Bound states of a network with five attractive vertices and two leads

The wires are AB, AK, BC, BD, CE, DF, EH, FG, FL, GH, HI, IJ, JK, JL of length 1. Half-infinite leads start at E and I. A continuous ψ has the energy ∫ψ′² + Σαψ(vertex)², with α = −1 at A, C, F, G and I; α = 0 at B, E, H and J; α = 2 at D, K and L. Count the levels λ = −κ² below the continuum, and bound them.

Bounds on λ and κ are rounded outwards (lower ones down, upper ones up), and for the supersolution κ coth κℓ is rounded down and κ/sinh κℓ up. Percentages and factors come from the printed bounds, and are rounded up.

For given vertex values, named after the vertices, the least energy is approached with ψ linear on the wires and nearly constant on the leads:

A² + 3B² + C² + 4D² + 2E² + 2F² + G² + 3H² + I² + 3J² + 4K² + 4L² − 2AB − 2AK − 2BC − 2BD − 2CE − 2DF − 2EH − 2FG − 2FL − 2GH − 2HI − 2IJ − 2JK − 2JL
= (A − B − K)² + (C − B − E)² + 4(D − B/4 − F/4)² + (E − B − H)² + (G − F − H)² + (I − H − J)² + 3(K − B/3 − J/3)² + 4(L − F/4 − J/4)² − (7/12)(B + 3F/7 + 12H/7 + 4J/7)² + (17/28)(F − 16H/17 − 3J/17)² + (20/17)(H − 9J/20)² + (27/20)J².

With one negative square, there is exactly one negative level.

Cutting every wire at its midpoint lowers all levels, and forcing ψ = 0 at a vertex's neighbours raises the lowest. Either way, each attractive vertex is left at the centre of a star, whose κ solves one equation.

vertex | cut star | pinned star
A, C, G | κ[2 tanh(κ/2)] = 1, κ ≤ 1.044 | unbound: Σ1/ℓ = 2 ≥ 1
F | κ[3 tanh(κ/2)] = 1, κ ≤ 0.84 | unbound: Σ1/ℓ = 3 ≥ 1
I | κ[1 + 2 tanh(κ/2)] = 1, κ ≤ 0.624 | unbound: Σ1/ℓ = 2 ≥ 1

So λ₁ ≥ −1.09. No pinned star binds, though the network does.

For given vertex values, the least energy plus κ²∫ψ² is a quadratic form. Its matrix Q has the diagonal α + κ×(leads) + Σκ coth κℓ and the off-diagonals −κ/sinh κℓ. At κ = 0.51, (κ coth κℓ, κ/sinh κℓ) is (1.085, 0.958) for ℓ = 1. Rounded down and applied to (55, 48, 82, 26, 51, 63, 101, 60, 50, 27, 19, 21), Q gives

A: 1.170×55 − 0.958×(48 + 19) = 0.164
B: 3.255×48 − 0.958×(55 + 82 + 26) = 0.086
C: 1.170×82 − 0.958×(48 + 51) = 1.098
D: 4.170×26 − 0.958×(48 + 63) = 2.082
E: 2.680×51 − 0.958×(82 + 60) = 0.644
F: 2.255×63 − 0.958×(26 + 101 + 21) = 0.281
G: 1.170×101 − 0.958×(63 + 60) = 0.336
H: 3.255×60 − 0.958×(51 + 101 + 50) = 1.784
I: 1.680×50 − 0.958×(60 + 27) = 0.654
J: 3.255×27 − 0.958×(50 + 19 + 21) = 1.665
K: 4.170×19 − 0.958×(55 + 27) = 0.674
L: 4.170×21 − 0.958×(63 + 27) = 1.35

Such a positive vector with no negative row (a supersolution) makes Q positive semidefinite, so λ₁ ≥ −0.2601. In general Q has one negative pivot for each level below −κ². Take the pivots from A to L.

At κ = 0.499 they are 1.16, 2.45, 0.788, 3.61, 1.44, 1.98, 0.698, 1.17, 0.875, 2.19, 1.71, 0.0035, and at 0.498 the negative one is L's −0.10, so −0.24901 ≤ λ₁ ≤ −0.24800.

Against that upper bound, κ² of the deepest cut star overstates the binding energy by at most a factor of 4.4, and the supersolution, with κ set just above the numerical ground state's, overstates it by at most 4.9%.

With R the inverse of the zero-energy form's matrix, changing one α by −1/Rᵥᵥ makes that form singular, and a level passes through zero.

vertex | α | Rᵥᵥ | the count becomes
A | −1 | 8 | 2 for α < −9/8 ≈ −1.13
B | 0 | 116/27 | 2 for α < −27/116 ≈ −0.233
C | −1 | 293/27 | 2 for α < −320/293 ≈ −1.09
D | 2 | 8/27 | 2 for α < −11/8 ≈ −1.38
E | 0 | 44/27 | 2 for α < −27/44 ≈ −0.614
F | −1 | 8/3 | 2 for α < −11/8 ≈ −1.38
G | −1 | 20/3 | 2 for α < −23/20 ≈ −1.15
H | 0 | 1 | 2 for α < −1
I | −1 | 92/27 | 2 for α < −119/92 ≈ −1.29
J | 0 | 20/27 | 2 for α < −27/20 ≈ −1.35
K | 2 | 17/27 | 2 for α < 7/17 ≈ 0.412
L | 2 | 14/27 | 2 for α < 1/14 ≈ 0.0714